Free energy of the spin-½ Heisenberg antiferromagnet in a field on the martini lattice at T = 3

The infinite martini lattice has sites A, B, C and D in each cell (x,y). The bonds are A–B, A–C, A–D(0,−1), B–C, B–D(−1,0), C–D and their translates, where a bare letter means cell 0. Each site has Pauli matrices σ = (X, Y, Z), and H is the sum of σᵢ·σⱼ over bonds and −2 Zᵢ over sites. Bound f = −T ln tr e^(−H/T) per site.

Bounds are rounded outwards (lower ones down, upper ones up). Gaps and their scale Δ come from the printed numbers, and Δ is rounded up.

Cover the lattice with copies of a tile of N sites. The product of their Gibbs states gives Nf ≤ −T ln tr e^(−H_tile/T) + ⟨cut bonds⟩ (Gibbs–Bogoliubov). For a lower bound, put bonds related by H's symmetries in one class, and divide each coupling in the tile by the share of its class that the tiles keep. H is then the mean of that tiling's symmetric images, and as f is concave in H, Nf is at least the scaled tile's free energy.

The tile 1 = A, 2 = B, 3 = C, 4 = D has these levels, with Sᶻ = ΣZᵢ/2.
total spin 0: −6, −2
total spin 1: −4, −2, 2
total spin 2: 4
These are without the field, which adds −4 Sᶻ.
The trace is e^(8/3) + 2e^(2) + 2e^(4/3) + 3e^(2/3) + 2 + … ≈ 46.114, and the cut bonds add 0.3385, so f ≤ −2.7887. Scaling 3–4 by 3 makes the trace e^(4.25) + e^(4) + e^(2.91) + e^(1.58) + e^(4/3) + … ≈ 158.61, so f ≥ −3.7999.

These are the bounds from the most compact tiles found, with times that leave out that search.
N | bonds kept | f ≥ | f ≤ | time
4 | 4 of 6 | −3.7999 | −2.7887 | 0.03 s
8 | 9 of 12 | −3.3956 | −2.8502 | 0.07 s
12 | 15 of 18 | −3.2078 | −2.9108 | 5 s

Now order the sites by y, then x, then letter. Give each a shield, a few earlier sites, and let h be its bonds to earlier sites plus its field. By strong subadditivity, f is at least the mean over sites of ⟨h⟩ − T[S(site and shield) − S(shield)]. Each term alone is at least −T ln λmax(R), where R is e^(−h/T) traced over the site.
A has the earlier neighbour D(0,−1), and R has eigenvalues 2.384, 3.506. Its shield then grows by D(−1,0), D(1,−1), D(2,−1).
B has the earlier neighbours A, D(−1,0), and R has eigenvalues 2.461, 2.607, 3.757, 5.077. Its shield then grows by D(1,−1), D(2,−1).
C has the earlier neighbours B, A, and R has eigenvalues 2.461, 2.607, 3.757, 5.077. Its shield then grows by D(1,−1), D(−1,0).
D has the earlier neighbour C, and R has eigenvalues 2.384, 3.506. Its shield then grows by D(1,−1), D(−1,0), D(2,−1).
So −(3/4) ln(3.506 × 5.077 × 5.077 × 3.506) gives f ≥ −4.32. The Markov entropy decomposition instead minimizes that mean over density matrices that agree wherever their images under H's symmetries overlap, with shields grown to k sites. Its gap to the best tiling's f ≤ −2.9108 is given relative to Δ = 0.989, the most that the best lower bound lets f lie below −T ln 2.
k | unknown averages | f ≥ | gap/Δ | time
1 | 14 | −3.1141 | 21% | 0.3 s
2 | 26 | −3.0795 | 17% | 0.3 s
3 | 79 | −3.0784 | 17% | 0.4 s
4 | 394 | −3.0683 | 16% | 1 s

These are some uncertified averages in the density matrices that attain those bounds, with a dash where none of them holds the sites.
average | k = 1 | k = 2 | k = 4
⟨XX⟩ on A, B | −0.249 | −0.234 | −0.226
⟨ZZ⟩ on A, B | −0.184 | −0.167 | −0.158
⟨XX⟩ on A, D(0,−1) | −0.375 | −0.372 | −0.360
⟨ZZ⟩ on A, D(0,−1) | −0.300 | −0.290 | −0.278
⟨Z⟩ on A | 0.250 | 0.251 | 0.252
⟨Z⟩ on D | 0.195 | 0.203 | 0.206
⟨ZZ⟩ on A, D(−1,0) | 0.343 | 0.110 | 0.106
⟨ZZ⟩ on D(0,−1), D(−1,0) | – | 0.010 | 0.027
⟨ZZ⟩ on C, D(1,−1) | – | 0.101 | 0.055

For comparison, the high-temperature series −T ln 2 − (17/4)T⁻¹ + (21/4)T⁻² − (13/24)T⁻³ is no bound. It is set beside the bounds on f here.
T | k = 3 ≥ | tiles ≤ | series
12 | −8.638 | −8.604 | −8.636
6 | −4.742 | −4.670 | −4.724
3 | −3.079 | −2.910 | −2.933
3/2 | −2.624 | −2.229 | −1.700
3/4 | −2.681 | −2.012 | 1.863